Three-photon Rabi model with a Kerr term: fifth level of a sector

A doublet (σz = ±1, σ₊ = σ₋† = |↑⟩⟨↓|) couples to an untruncated oscillator a. In units of a's quantum,
H = a†a + 1.5σz + 0.2a†²a² + 0.05(a³ + a†³)(σ₊ + σ₋).
Enclose the fifth-lowest eigenvalue E among the states that H connects to |0,↓⟩ (no quanta).

Bounds are rounded outwards (lower ones down, upper ones up). Gaps and percentage errors come from the printed numbers.

a³σ₊ annihilates |0,↓⟩, and a†³σ₊ and a†³σ₋ alternately generate |0,↓⟩, |3,↑⟩, |6,↓⟩, |9,↑⟩, |12,↓⟩, …. In this chain d(n) = ⟨n|H|n⟩ and β(n) = ⟨n−1|H|n⟩², counting sites from 0.
|6j,↓⟩: d(2j) = 6j − 1.5 + 0.2(6j)(6j−1) = 7.2j² + 4.8j − 1.5, β(2j) = 0.0025(6j)(6j−1)(6j−2).
|6j+3,↑⟩: d(2j+1) = (6j+3) + 1.5 + 0.2(6j+3)(6j+2) = 7.2j² + 12j + 5.7, β(2j+1) = 0.0025(6j+3)(6j+2)(6j+1).
Thus d = −1.5, 5.7, 10.5, 24.9, 36.9, 58.5, 77.7, 106.5, … and β = 0, 0.015, 0.3, 1.26, 3.3, 6.825, 12.24, 19.95, ….

For any weight q > 0, a link can lower the energy by at most qψ(n)² + (β/q)ψ(n−1)², by a completed square. So H ≥ diag R, with R(n) = d(n) − q(n) − β(n+1)/q(n+1) and q(0) = 0. For the tail, q(2j) = 0.1(6j)(6j−1) and q(2j+1) = 0.1(6j+3)(6j+2) give
R(2j) = 7.2j² + 4.8j − 1.5 − 0.1(6j)(6j−1) − 0.025(6j+1) = 3.6j² + 5.25j − 1.525,
R(2j+1) = 7.2j² + 12j + 5.7 − 0.1(6j+3)(6j+2) − 0.025(6j+4) = 3.6j² + 8.85j + 5.
Beyond site 7, R(n) ≥ R(8) = 77.075 ≥ x = 36.857, so there the pivots of H − x, eliminated inwards by p(n) = d(n) − x − β(n+1)/p(n+1), are at least q(n). From q(8) = 55.2, rounding down:
p(7): 69.643 − 30.36/55.2 → 69.093
p(6): 40.843 − 19.95/69.093 → 40.554
p(5): 21.643 − 12.24/40.554 → 21.341
p(4): 0.043 − 6.825/21.341 → −0.277
p(3): −11.957 + 3.3/0.277 → −0.044
p(2): −26.357 + 1.26/0.044 → 2.279
p(1): −31.157 − 0.3/2.279 → −31.289
p(0): −38.357 + 0.015/31.289 → −38.357
With four negative pivots, Sylvester's law of inertia allows at most four levels below x, so E ≥ 36.857.

Cutting the chain after site 7 can only raise each level (Ritz). At x = 36.859, rounding up:
p(7): 69.641 → 69.641
p(6): 40.841 − 19.95/69.641 → 40.555
p(5): 21.641 − 12.24/40.555 → 21.34
p(4): 0.041 − 6.825/21.34 → −0.278
p(3): −11.959 + 3.3/0.278 → −0.088
p(2): −26.359 + 1.26/0.088 → −12.04
p(1): −31.159 + 0.3/12.04 → −31.134
p(0): −38.359 + 0.015/31.134 → −38.358
Five are negative, so E < 36.859.

Likewise, with more digits and enough sites to converge, for levels 1 to 6:
level | uncoupled | lower | upper
1 | −1.5 | −1.5021 | −1.5020
2 | 5.7 | 5.6395 | 5.6396
3 | 10.5 | 10.4747 | 10.4748
4 | 24.9 | 24.7133 | 24.7134
5 | 36.9 | 36.8572 | 36.8573
6 | 58.5 | 58.1814 | 58.1815
Levels 2 and 3 stay at least 4.83 apart.

Levels 4 to 6 have the mean spacing D ≈ 16.7. Each row is a separate certificate, whose pivots keep more digits than the worked ones.
last site kept | lower (pivots) | upper (chain cut there) | gap/D | time
4 | 36.85 | 37.17 | 0.019 | 6 ms
5 | 36.8558 | 36.8616 | 3.5e-4 | 6 ms
6 | 36.857262 | 36.857313 | 3.1e-6 | 5 ms
7 | 36.85728217 | 36.85728242 | 1.5e-8 | 5 ms
8 | 36.8572822756 | 36.8572822767 | 6.6e-11 | 5 ms

The uncertified eigenvector's largest weights are 96.3% on |12,↓⟩ and 2.2% on |9,↑⟩, with ⟨a†a⟩ ≈ 12.0 and ⟨σz⟩ ≈ −0.926. Second-order perturbation theory about site 4 gives 36.9 + 3.3/12 − 6.825/21.6 ≈ 36.8590, which is too high by 0.010% of D.